Raising a lower bound with T1 and T2 operators, a few at a time: 5 electrons in 4 orbitals of the cyanomethyl radical with its C2–N bond stretched to 1.90 Å

The cyanomethyl radical (C₂H₂N, SMILES [CH2]C#N, with its heavy atoms numbered from the left), with its C2–N bond stretched from 1.16 to 1.90 Å. It lies in the yz plane. We keep 5 electrons in 4 localized ROHF/def2-SVP orbitals of the doublet, and freeze the other 16. Filled in the mean field: 1 = σ(C2–N), 2 = py(N). Half filled: 3 = px(N). Empty: 4 = σ*(C2–N).

Let a_p and b_p remove an up and a down electron from orbital p, and E_pq = a_p†a_q + b_p†b_q. Then H = Σ h_pq E_pq + ½ Σ (pq|rs) (E_pq E_rs − δ_qr E_ps) is defined by these rounded integrals, with h_pq = h_qp and (pq|rs) = (qp|rs) = (rs|pq). Any others are set to zero. That can drop small repulsion integrals, apart from their mean field, which we add to h. With that and the rounding, this H is only a model of the active space. Energies are in millihartree.
h11 = −2349, h22 = −2278, h33 = −2331, h44 = −2274, h14 = 215
(11|11) = 609, (11|22) = 381, (11|33) = 372, (11|44) = 474, (22|22) = 598, (22|33) = 575, (22|44) = 565, (33|33) = 682, (33|44) = 597, (44|44) = 667
(12|12) = 18, (13|13) = 9, (14|14) = 112, (23|23) = 31, (24|24) = 29, (34|34) = 32
(11|14) = 83, (22|14) = −99, (33|14) = −120, (44|14) = −94
(12|24) = −12, (13|34) = −15

E₀ is the lowest energy of this finite-basis H for 5 electrons with total spin 1/2. ⟨H⟩ is linear in the moments γ_pq = ⟨E_pq⟩ and Γ(pq|rs) = ⟨E_pq E_rs⟩ − δ_qr γ_ps, the spin-free one- and two-electron reduced density matrices (RDMs). As H is real, we can take the state to be real, with γ_pq = γ_qp and Γ(pq|rs) = Γ(rs|pq) = Γ(qp|sr). Minimizing ⟨H⟩ over all values of the moments that meet a chosen set of necessary conditions is a semidefinite program, and gives a lower bound (the variational 2-RDM method, or bootstrap).

Our operators are the excitations E_pq, the triplet excitations M_pq = √6 b_p†a_q, the singlet pairs S_pq = b_q a_p + b_p a_q, the triplet pairs T_pq = √6 a_q a_p, the hole pairs S† and T†, and c_p = √2 a_p and c†. The square roots only clear fractions. Averaging a state over all directions of its spin leaves γ and Γ unchanged, so we always do so, for trial states too. Then γ and Γ determine the averages of our operators' products, through ⟨a_p†a_q⟩ = γ_pq/2, ⟨a_p†b_r†b_s a_q⟩ = [2Γ(pq|rs) + Γ(ps|rq)]/6 and ⟨a_p†a_r†a_s a_q⟩ = [Γ(pq|rs) − Γ(ps|rq)]/6, and the same with a and b exchanged.

The N-representability conditions that we impose are:
- Sum rules, two for the number of electrons and one for the total spin: Σ γ_pp = 5, Σ_r Γ(pq|rr) = 4γ_pq and Σ Γ(pq|qp) = −4.
- The square O†O has ⟨O†O⟩ ≥ 0 for every real combination O of the operators in a chosen basis, so that their moment matrix ⟨A†B⟩ is positive semidefinite. It has a block for each type of operator, and the constant 1 counts as type E. Complete blocks give the P (S, T), Q (S†, T†) and G (E, M) conditions.

For a cubic operator O, the three-body terms cancel in the anticommutator {O†, O} = O†O + OO†, which we take as its square. So ⟨{O†, O}⟩ ≥ 0 is one more condition on the same moments (Erdahl). Cubic operators in the basis get blocks of their own, with entries ⟨{A†, B}⟩. The blocks Ec and Ma hold the products E_pq c_r (spin 1/2) and M_pq a_r (spin 3/2), and if complete they give the T2 condition. Sc and Ta hold S_pq c_r (spin 1/2) and T_pq a_r (spin 3/2), and give T1. Not all are independent, as S_pq c_r + S_qr c_p + S_rp c_q = 0. As in the T2′ condition, block Ec can also take linear operators L′ and L″, through ⟨(O + L′)†(O + L′) + (O + L″)(O + L″)†⟩ ≥ 0.

This H is small enough to diagonalize, so we do that first. To make a trial state, we take the main kets of the exact lowest state, and optimize and round their amplitudes. This trial state, which we don't normalize, gives an upper bound. In its kets, pq creates the singlet pair a_p†b_q† + a_q†b_p†, pp creates a_p†b_p†, and a lone p creates a_p†.
ψ = 200|11 22 3⟩ − 17|11 44 3⟩ − 17|22 44 3⟩ + 8|13 22 4⟩
Its energy is U ≈ −7049.077, and its correlation energy, counted from its first ket, is 13.1. The orbitals hold 1.98, 1.99, 1.00 and 0.03 electrons. By the gap we mean U minus the lower bound, and by a gain or loss a rise or fall of the lower bound. We also use E₀ to judge our progress and decide when to stop.

We start with every linear and quadratic operator in the basis. The bound is then −7050.006.

At each step we look for single operators or small groups that would rule out the current minimizer, and shortlist them, mainly by cheap estimates that use ψ. We try each candidate by solving again, and keep the one that raises the bound most per operator. Those that we show or work through are picked afterwards: the winner, and a sample that favours large gains and violations. Choices are made before rounding, and ties or very near ties are broken arbitrarily. Gains, losses and computed bounds follow from the rounded gaps, so a very small gain or loss shows as zero. Moments, matrix entries, weights and other diagnostics are each rounded from unrounded values, so they can disagree in the last digits, or show as zero when small. Numbers are computed in floating point unless they are called proved. Proved bounds are rounded outwards, and the windows between them come from the printed numbers, as do percentages. By the minimizer we mean the optimal moments, taken near their analytic centre if they aren't unique.

The dual solution is a certificate: it writes ⟨H⟩ as the bound plus nonnegative terms, such as weighted squares. A term's slack is its value in ψ, so the slacks add up to the gap and show where the bound, or ψ, falls short. In a tight certificate, an operator's square can therefore have a large weight only if the operator nearly annihilates ψ. A certificate's split into squares isn't unique, so squares that we quote in different places can come from different splits.

Step 1. The gap is 0.929. We try 22 candidates, and show 9.
Slack in each block or other part of the certificate, leaving out any that rounds to zero: E 0.27, M 0.24, S 0.02, S† 0.15, T† 0.25.
Terms with most slack, taking at most one from each block: the square of T14† with weight 53 has 0.25; the square of E34 − 0.06 E31 + … with weight 18 has 0.25.
(a) The minimizer has Γ(13|31) = −0.978 (−0.987 in ψ; coefficient 9 in ⟨H⟩) and Γ(11|33) = 1.992 (1.983 in ψ). For A = M11a3,
⟨{A†, A}⟩ = 3γ11 − 3Γ(11|11) − Γ(11|33) − 2Γ(13|31) = −0.025
So O = A has ⟨{O†, O}⟩ = −0.025, against 0 in ψ.
Adding M11a3 gains 0.078.
(b) The minimizer has Γ(34|43) = −0.033 (−0.016 in ψ; coefficient 32 in ⟨H⟩). For A = E34c1,
⟨{A†, A}⟩ = 2γ33 − Γ(11|33) + Γ(11|44) + 2Γ(34|43) = −0.011
So O = A has ⟨{O†, O}⟩ = −0.011, against 0.017 in ψ.
Adding E34c1 gains 0.084.
(c) The minimizer has Γ(11|22) = 3.918 (3.937 in ψ) and γ44 = 0.037 (0.032 in ψ). For A = T12a4,
⟨{A†, A}⟩ = 6 − 3γ11 − 3γ22 − 3γ44 + Γ(11|22) + Γ(11|44) − Γ(12|21) − Γ(14|41) + Γ(22|44) − Γ(24|42) = −0.0011
So O = A has ⟨{O†, O}⟩ = −0.0011, against 0.0047 in ψ.
Adding T12a4 gains 0.003.
Gains from other candidates: E13c4, E43c4 and E44c3 → 0.261; E43c4 and E44c3 → 0.208; M33a4 and M41a4 → 0.101; S13c2 and S34c2 → 0.155; S34c1 → 0.011; S34c2 → 0.061.
We keep E43c4 and E44c3. The new certificate has E44c3 in the square of E43c4 + 0.5 E44c3, with weight 11.

Step 2. The gap is 0.721. We try 22 candidates, and show 12.
(a) The minimizer has Γ(34|43) = −0.021 (−0.016 in ψ; coefficient 32 in ⟨H⟩) and Γ(44|44) = 0.034 (0.028 in ψ). For A = E43c4, B = E44c3 and C = E14c3,
⟨{A†, A}⟩ = 2γ44 + Γ(33|44) + 2Γ(34|43) − Γ(44|44) = 0.0340
⟨{A†, B}⟩ = −γ44 − Γ(44|44) = −0.0680, ⟨{B†, B}⟩ = 2γ44 + 2Γ(44|44) = 0.136
⟨{A†, C}⟩ = −γ14 − Γ(13|34) − Γ(14|44) = −0.075, ⟨{B†, C}⟩ = 2γ14 − Γ(14|33) + 2Γ(14|44) = −0.04, ⟨{C†, C}⟩ = 2γ11 − Γ(11|33) + 2Γ(14|41) + Γ(33|44) = 1.98
So O = A + 0.5B + 0.05C has ⟨{O†, O}⟩ = −0.0046, against 0.0033 in ψ.
Adding E14c3 gains 0.047.
(b) The minimizer has Γ(44|44) = 0.034 (0.028 in ψ) and Γ(13|34) = 0.112 (0.082 in ψ; coefficient −30 in ⟨H⟩). For A = M41a4 and B = M33a4,
⟨{A†, A}⟩ = 3γ44 − Γ(11|44) − 2Γ(14|41) − 3Γ(44|44) = 0.000
⟨{A†, B}⟩ = −2Γ(13|34) − Γ(14|33) = −0.19, ⟨{B†, B}⟩ = 3γ33 − 3Γ(33|33) − Γ(33|44) − 2Γ(34|43) = 2.98
So O = A + 0.06B has ⟨{O†, O}⟩ = −0.012, against 0.0049 in ψ.
Adding M33a4 and M41a4 gains 0.067, and separately they gain 0.000 and 0.000.
(c) The minimizer has Γ(34|43) = −0.021 (−0.016 in ψ; coefficient 32 in ⟨H⟩) and Γ(44|44) = 0.034 (0.028 in ψ). For A = E43c4, B = E44c3 and C = E13c4,
⟨{A†, A}⟩ = 2γ44 + Γ(33|44) + 2Γ(34|43) − Γ(44|44) = 0.0340
⟨{A†, B}⟩ = −γ44 − Γ(44|44) = −0.0680, ⟨{B†, B}⟩ = 2γ44 + 2Γ(44|44) = 0.136
⟨{A†, C}⟩ = 2γ14 + 2Γ(13|34) − Γ(14|44) = 0.138, ⟨{B†, C}⟩ = −γ14 − Γ(13|34) − Γ(14|44) = −0.07, ⟨{C†, C}⟩ = 2γ11 − Γ(11|44) + 2Γ(13|31) + Γ(33|44) = 1.99
So O = A + 0.5B − 0.05C has ⟨{O†, O}⟩ = −0.0053, against 0.0033 in ψ.
Adding E13c4 gains 0.053.
Gains from other candidates: E13c4 and E41c3 → 0.090; E14c3 and E41c3 → 0.079; E14c3, E41c3 and E43c1 → 0.101; E41c3 → 0.047; M11a3, M13a4 and M43a4 → 0.068; M11a4 and M31a3 → 0.105; S22c1, S33c1 and S44c1 → 0.148; S22c1 and S44c1 → 0.031; T12a4 → 0.003.
We keep E13c4, which takes two electrons from px(N) and σ*(C2–N) and puts one into σ(C2–N).

Step 3. The gap is 0.668. We try 22 candidates, and show 11.
(a) The minimizer has Γ(44|44) = 0.033 (0.028 in ψ) and Γ(13|34) = 0.108 (0.082 in ψ; coefficient −30 in ⟨H⟩). For A = M41a4 and B = M33a4,
⟨{A†, A}⟩ = 3γ44 − Γ(11|44) − 2Γ(14|41) − 3Γ(44|44) = 0.000
⟨{A†, B}⟩ = −2Γ(13|34) − Γ(14|33) = −0.18, ⟨{B†, B}⟩ = 3γ33 − 3Γ(33|33) − Γ(33|44) − 2Γ(34|43) = 2.98
So O = A + 0.06B has ⟨{O†, O}⟩ = −0.011, against 0.0049 in ψ.
Adding M33a4 and M41a4 gains 0.056, and separately they gain 0.000 and 0.001.
(b) The minimizer has Γ(13|34) = 0.108 (0.082 in ψ; coefficient −30 in ⟨H⟩) and Γ(14|41) = −0.0142 (−0.0158 in ψ; coefficient 112 in ⟨H⟩). For A = M11a4 and B = M31a3,
⟨{A†, A}⟩ = 3γ11 − 3Γ(11|11) − Γ(11|44) − 2Γ(14|41) = 0.0084
⟨{A†, B}⟩ = −2Γ(13|34) − Γ(14|33) = −0.177, ⟨{B†, B}⟩ = 3γ33 − Γ(11|33) − 2Γ(13|31) − 3Γ(33|33) = 2.98
So O = A + 0.06B has ⟨{O†, O}⟩ = −0.0021, against 0.0048 in ψ.
Adding M11a4 and M31a3 gains 0.094, though neither helps alone.
(c) The minimizer has γ44 = 0.0346 (0.0315 in ψ) and Γ(24|24) = −0.183 (−0.167 in ψ; coefficient 29 in ⟨H⟩). For A = S44c1, B = S33c1 and C = S22c1,
⟨{A†, A}⟩ = 8 − 4γ11 − 8γ44 + 4Γ(11|44) + 4Γ(44|44) = 0.061
⟨{A†, B}⟩ = 4Γ(34|34) = −0.017, ⟨{B†, B}⟩ = 8 − 4γ11 − 8γ33 + 4Γ(11|33) + 4Γ(33|33) = 0.04
⟨{A†, C}⟩ = 4Γ(24|24) = −0.732, ⟨{B†, C}⟩ = 4Γ(23|23) = 0.00, ⟨{C†, C}⟩ = 8 − 4γ11 − 8γ22 + 4Γ(11|22) + 4Γ(22|22) = 7.85
So O = A + 0.3B + 0.1C has ⟨{O†, O}⟩ = −0.014, against 0.0019 in ψ.
Adding S22c1, S33c1 and S44c1 gains 0.134, though none of them helps alone.
Gains from other candidates: E14c3 → 0.013; E14c3, E41c3 and E43c1 → 0.058; E41c3 → 0.037; M13a4, M41a3 and M43a4 → 0.052; M13a4 and M43a4 → 0.024; M21a4 and M41a2 → 0.050; S22c1 and S44c1 → 0.025; T12a4 → 0.002.
We keep M11a4 and M31a3. To see why M11a4 and M31a3 go together, note that M11a4|13 22 4⟩ = −M31a3|11 22 3⟩. These kets have amplitudes 8 and 200 in ψ, so they cancel in M11a4 + 0.04 M31a3. Its square averages to 0.0040 in ψ, against 0.0094 for M11a4 alone. The new certificate has M31a3 in the square of M11a4 + 0.06 M31a3, with weight 52, and its cross terms with M31a3 supply −12 of the coefficient −30 of Γ(13|34) in ⟨H⟩.

In tables, O combines the new operators, and perhaps some already in the basis, so that its square has a negative average at the minimizer.

Step 4. The gap is 0.574. We try 22 candidates, and show 6.
Slack by part: E 0.02, M 0.10, S 0.02, S† 0.17, Ec 0.03, Ma 0.23.
Terms with most slack: the square of M11a4 + 0.06 M31a3 with weight 52 has 0.23; the square of S23† with weight 21 has 0.15; the square of M14 − 0.09 M41 − 0.07 M44 + 0.05 M33 + … with weight 88 has 0.06.
The minimizer has Γ(44|44) = 0.033 (0.028 in ψ) and Γ(33|44) = 0.038 (0.032 in ψ). For A = M43a4 and B = M41a3,
⟨{A†, A}⟩ = 3γ44 − Γ(33|44) − 2Γ(34|43) − 3Γ(44|44) = 0.0011
⟨{A†, B}⟩ = Γ(13|34) − Γ(14|33) + 3Γ(14|44) = 0.153, ⟨{B†, B}⟩ = 3γ44 + Γ(11|33) − 2Γ(11|44) − Γ(13|31) − Γ(14|41) − 2Γ(33|44) − Γ(34|43) = 2.98
So O = A − 0.05B has ⟨{O†, O}⟩ = −0.0068, against 0.0041 in ψ.
Adding M41a3 and M43a4 gains 0.019, though neither helps alone.
Other candidates:
add | O | ⟨{O†, O}⟩ | in ψ | gain
E12c3, E13c2, E23c1 | E12c3 + 0.9 E13c2 + 0.8 E23c1 | −0.015 | 0.0049 | 0.069
E41c3 | E43c4 + 0.5 E44c3 − 0.04 E13c4 − 0.04 E41c3 | −0.0028 | 0.0014 | 0.031
M11a3, M13a4, M43a4 | M43a4 − 0.3 M11a3 + 0.05 M13a4 | −0.0091 | 0.0041 | 0.090
M13a4, M43a4 | M43a4 + 0.05 M13a4 | −0.0076 | 0.0041 | 0.021
S22c1, S33c1, S44c1 | S44c1 + 0.4 S33c1 + 0.1 S22c1 | −0.011 | 0.0019 | 0.094
We keep S22c1, S33c1 and S44c1. Note that S44c1|11 44 3⟩ = S22c1|11 22 3⟩. These kets have amplitudes −17 and 200 in ψ, so they cancel in S44c1 + 0.085 S22c1. Its square averages to 0.00009 in ψ, against 0.057 for S44c1 alone. The new certificate has S22c1 in the square of S44c1 + 0.31 S33c1 + 0.09 S22c1, with weight 11, and its cross terms with S22c1 supply 8.1 of the coefficient 29 of Γ(24|24) in ⟨H⟩.

Step 5. The gap is 0.480. We try 22 candidates, and show 9.
The minimizer has Γ(44|44) = 0.034 (0.028 in ψ). For A = M43a4 and B = M13a4,
⟨{A†, A}⟩ = 3γ44 − Γ(33|44) − 2Γ(34|43) − 3Γ(44|44) = 0.0016
⟨{A†, B}⟩ = 3γ14 − Γ(13|34) − 2Γ(14|33) − 3Γ(14|44) = −0.155, ⟨{B†, B}⟩ = 3γ11 − 2Γ(11|33) − 2Γ(11|44) − Γ(13|31) − Γ(14|41) + Γ(33|44) − Γ(34|43) = 2.96
So O = A + 0.05B has ⟨{O†, O}⟩ = −0.0065, against 0.0041 in ψ.
Adding M13a4 and M43a4 gains 0.043, though neither helps alone.
Other candidates:
add | O | ⟨{O†, O}⟩ | in ψ | gain
E12c3, E13c2, E23c1 | E12c3 + 0.9 E23c1 + 0.8 E13c2 | −0.020 | 0.0045 | 0.097
E13c3 | E13c3 | −0.00053 | 0 | 0.004
E22c3, E23c2 | E23c2 + 0.5 E22c3 | −0.013 | 0 | 0.067
E41c3 | E43c4 + 0.5 E44c3 − 0.04 E13c4 − 0.04 E41c3 | −0.0025 | 0.0014 | 0.027
M11a3 | M11a3 | −0.0064 | 0 | 0.024
M11a3, M13a4, M41a3, M43a4 | M43a4 − 0.4 M11a3 + 0.05 M13a4 − 0.04 M41a3 | −0.015 | 0.0006 | 0.365
M13a4, M41a3, M43a4 | M43a4 + 0.04 M13a4 − 0.04 M41a3 | −0.012 | 0.0001 | 0.113
S33c4 | S33c4 − 0.4 S33c1 | −0.0016 | 0 | 0.013
We keep M11a3, M13a4, M41a3 and M43a4.

Step 6. The gap is 0.115. We try 17 candidates, and show 6.
Slack by part: M 0.036, S† 0.008, Ec 0.067, Ma 0.001, Sc 0.003.
Terms with most slack: the square of E43c4 + 0.49 E44c3 − 0.03 E13c4 with weight 25 has 0.067; the square of M14 − 0.09 M41 + 0.05 M11 − 0.04 M44 + … with weight 145 has 0.036.
(a) For A = M22a3,
⟨{A†, A}⟩ = 3γ22 − 3Γ(22|22) − Γ(22|33) − 2Γ(23|32) = −0.0017
So O = A has ⟨{O†, O}⟩ = −0.0017, against 0 in ψ.
Adding M22a3 gains 0.003.
(b) For A = S33c2,
⟨{A†, A}⟩ = 8 − 4γ22 − 8γ33 + 4Γ(22|33) + 4Γ(33|33) = −0.0012
So O = A has ⟨{O†, O}⟩ = −0.0012, against 0 in ψ.
Adding S33c2 gains 0.001.
(c) For A = E13c3,
⟨{A†, A}⟩ = γ11 − Γ(11|33) + Γ(33|33) = −0.00022
So O = A has ⟨{O†, O}⟩ = −0.00022, against 0 in ψ.
Adding E13c3 gains 0.001.
Gains from other candidates: E41c3 → 0.046; M22a4 → 0.000; S33c4 → 0.001.
We keep E41c3, which takes two electrons from σ(C2–N) and px(N) and puts one into σ*(C2–N).

With 13 operators added, the bound is −7049.146 and the gap is 0.069. We stop here, because little is left to gain in this way.

Gains from completing one block: Ec → 0.047; Ma → 0.001; Sc → 0.002; Ta → 0.000.
Completing every cubic block would leave a gap of 0.022.

To see which of the first 5 choices still matter, we take each out of the final basis in turn:
operators | gain when added | loss if removed now
E43c4, E44c3 | 0.208 | 0.372
E13c4 | 0.053 | 0.041
M11a4, M31a3 | 0.094 | 0.000
S22c1, S33c1, S44c1 | 0.094 | 0.240
M11a3, M13a4, M41a3, M43a4 | 0.365 | 0.384

Call an orbital full if it holds over 1.5 electrons in ψ, empty if under 0.5, and otherwise half-full. This is what the bound loses when a whole class of operators is taken out of the basis, leaving aside the constant and any linear operators:
block | takes electrons from | puts them into | operators | loss
Ec | empty, half-full | full | 1 | 0.041
Ec | full, half-full | empty | 1 | 0.046
Ec | empty, half-full | empty | 2 | 0.372
Ma | full, half-full | full | 1 | 0.247
Ma | empty, full | full | 1 | 0.000
Ma | empty, half-full | full | 1 | 0.111
Ma | full, half-full | half-full | 1 | 0.000
Ma | full, half-full | empty | 1 | 0.110
Ma | empty, half-full | empty | 1 | 0.374
Sc | full, full, full | – | 1 | 0.240
Sc | full, half-full, half-full | – | 1 | 0.075
Sc | empty, empty, full | – | 1 | 0.240

The sum-of-squares certificate for the conditions that we chose, rounded to rational numbers and verified in exact arithmetic, proves E₀ ≥ −7049.146. These are some of its main squares:
weight | operator | slack
288 | S14† + 0.37 S11† − 0.03 S33† + … | 0.005
144 | M14 − 0.09 M41 + 0.05 M11 − 0.04 M44 + … | 0.035
83 | S11† + 0.09 S44† + 0.08 S22† + 0.06 S33† | 0.003
35 | S44c1 + 0.1 S33c1 + 0.08 S22c1 | 0.003
26 | M43a4 − 0.64 M11a3 + 0.04 M13a4 − 0.04 M41a3 | <0.0001
26 | E43c4 + 0.48 E44c3 − 0.03 E41c3 − 0.03 E13c4 | 0.023
Note that M14|22 44 3⟩ = −M41|11 22 3⟩. These kets have amplitudes −17 and 200 in ψ, so they cancel in M14 − 0.085 M41. Its square averages to 0.0048 in ψ, against 0.047 for M14 alone.
Note that S11†|22 44 3⟩ = S44†|11 22 3⟩. These kets have amplitudes −17 and 200 in ψ, so they cancel in S11† + 0.085 S44†. Its square averages to 0 in ψ, against 0.028 for S11† alone.
Since S44c1 takes an electron from the nearly empty σ*(C2–N), and its adjoint puts an electron into the nearly full σ(C2–N), both nearly annihilate ψ, and its square averages to only 0.057 there.

With the trial state, we have proved −7049.146 ≤ E₀ ≤ −7049.076, a window of 0.070, or 0.53% of ψ's correlation energy. Our earlier diagonalization gave E₀ ≈ −7049.099, so the lower bound is off by 0.047 and the upper by 0.023.